Free energy of a spin-1 Heisenberg cluster of seven sites

Quantum spins a, b, c, d, e, f, g of size 1 have H = ΣJ S·S′ = 2 (a·d + a·e + b·d + b·e + c·e + d·g) + c·d + e·f. With ħ and Boltzmann's constant 1, bound F = −T ln Z at T = 3.

Bounds are rounded outwards (lower ones down, upper ones up), and the gaps between them come from the printed numbers.

There are 3⁷ = 2187 states. With X = S(S + 1) = 2, the means mₙ of Hⁿ over them are m₁ = 0, m₂ = ΣJ²XX′/3 = (6×4×2² + 2×2²)/3 = 104/3 and, with no triangles, m₃ = −ΣJ³XX′/6 = −(6×8×2² + 2×2²)/6 = −100/3. Exact integer traces give the next ones as 31696/9, −95180/9, 14685392/27, −27906284/9.

Adding angular momenta, 2 d·(a + b + g) ≥ −8, 2 e·(a + b + c) ≥ −8, c·d ≥ −2 and e·f ≥ −2, so H ≥ −20. Parallel spins give the ceiling 14.

Z/2187 is the mean over the spectrum of φ(x) = exp(−(1/3)x), whose derivatives alternate in sign. A Gauss, Radau or Lobatto rule replaces the spectrum by a few weighted nodes with the same first K moments. It fixes none, one or both of those two ends as nodes, and the others are the roots of an orthogonal polynomial. By Hermite's remainder it overestimates Z if it has a node at −20, and otherwise underestimates it.
K = 2: Radau gives (13/163) φ(−20) + (150/163) φ(26/15) ≈ 62.67 + 0.52, so F ≥ −35.510.
   Radau gives (147/173) φ(−52/21) + (26/173) φ(14) ≈ 1.940 + 0.001, so F ≤ −25.060.
K = 3: Lobatto gives 0.03766 φ(−20) + 0.8646 φ(−131/184) + (794/8121) φ(14) ≈ 29.59 + 1.10 + 0.0009, so F ≥ −33.343.
   Gauss, from the roots of 78x² + 75x − 2704, gives 0.45931 φ(−6.3882) + 0.5407 φ(5.427) ≈ 3.8627 + 0.0886, so F ≤ −27.192.
K = 4: Radau, from the roots of 20247x² − 57750x − 568051, gives 0.01541 φ(−20) + 0.5922 φ(−4.059) + 0.3924 φ(6.912) ≈ 12.11 + 2.29 + 0.04, so F ≥ −31.081.
   Radau, from the roots of 20451x² + 127770x − 441278, gives 0.2724 φ(−8.722) + 0.6776 φ(2.474) + 0.04998 φ(14) ≈ 4.987 + 0.297 + 0.0005, so F ≤ −28.065.
K = 5: Lobatto, from the roots of x² + 2.451x − 24.28, gives 0.008443 φ(−20) + 0.3965 φ(−6.303) + 0.5580 φ(3.852) + 0.03702 φ(14) ≈ 6.634 + 3.241 + 0.155 + 0.0003, so F ≥ −29.988.
   Gauss, from the roots of x³ + 2.637x² − 99.05x − 58.09, gives 0.13905 φ(−11.094) + 0.6486 φ(−0.5795) + 0.2123 φ(9.036) ≈ 5.613 + 0.787 + 0.010, so F ≤ −28.644.
K = 6: Radau, from the roots of x³ − 2.4564x² − 84.526x + 84.818, gives 0.0046719 φ(−20) + 0.23422 φ(−8.566) + 0.61205 φ(0.9865) + 0.14906 φ(10.04) ≈ 3.671 + 4.071 + 0.441 + 0.005, so F ≥ −29.379.
   Radau, from the roots of x³ + 9.7511x² − 54.609x − 211.59, gives 0.0793710 φ(−12.7346) + 0.5259 φ(−2.849) + 0.3694 φ(5.832) + 0.02531 φ(14) ≈ 5.536 + 1.359 + 0.053 + 0.0002, so F ≤ −28.886.

Twenty traces took 4 s. Gaps are relative to −T ln 2187 − F, which is 5.98 at the last row's midpoint, and some odd K are skipped.
K | F ≥ | F ≤ | gap
6 | −29.379 | −28.886 | 8.2%
7 | −29.159 | −28.995 | 2.7%
8 | −29.081 | −29.032 | 0.82%
9 | −29.057 | −29.043 | 0.23%
10 | −29.0502 | −29.0470 | 0.054%
12 | −29.04811 | −29.04797 | 0.0023%
14 | −29.0480097 | −29.0480057 | 6.7×10⁻⁵%
For the lower bound at K = 6, the bond-by-bond floor −28 gives −30.303, and the floor −17.55 from a certified diagonalization gives −29.212.

The susceptibility has χT = tr M²e^(−H/T)/Z, with M = ΣSᶻ. The same rules bound that trace, on the spectrum weighted by M², and it is divided by the opposite bound on Z. The mean of M² over all states is ΣX/3 = 14/3, that of M²H is (2/9)ΣJXX′ = 112/9, and higher powers of H give 5528/27, 10264/9, 1818424/81, 11018008/81. With K = 12:
T | F ≥ | F ≤ | χT ≥ | χT ≤
12 | −93.764 | −93.763 | 3.776 | 3.777
6 | −49.154 | −49.153 | 3.165 | 3.166
3 | −29.049 | −29.047 | 2.637 | 2.638
3/2 | −21.67 | −21.63 | 2.77 | 2.94
3/4 | −19.81 | −19.10 | 1.39 | 9.22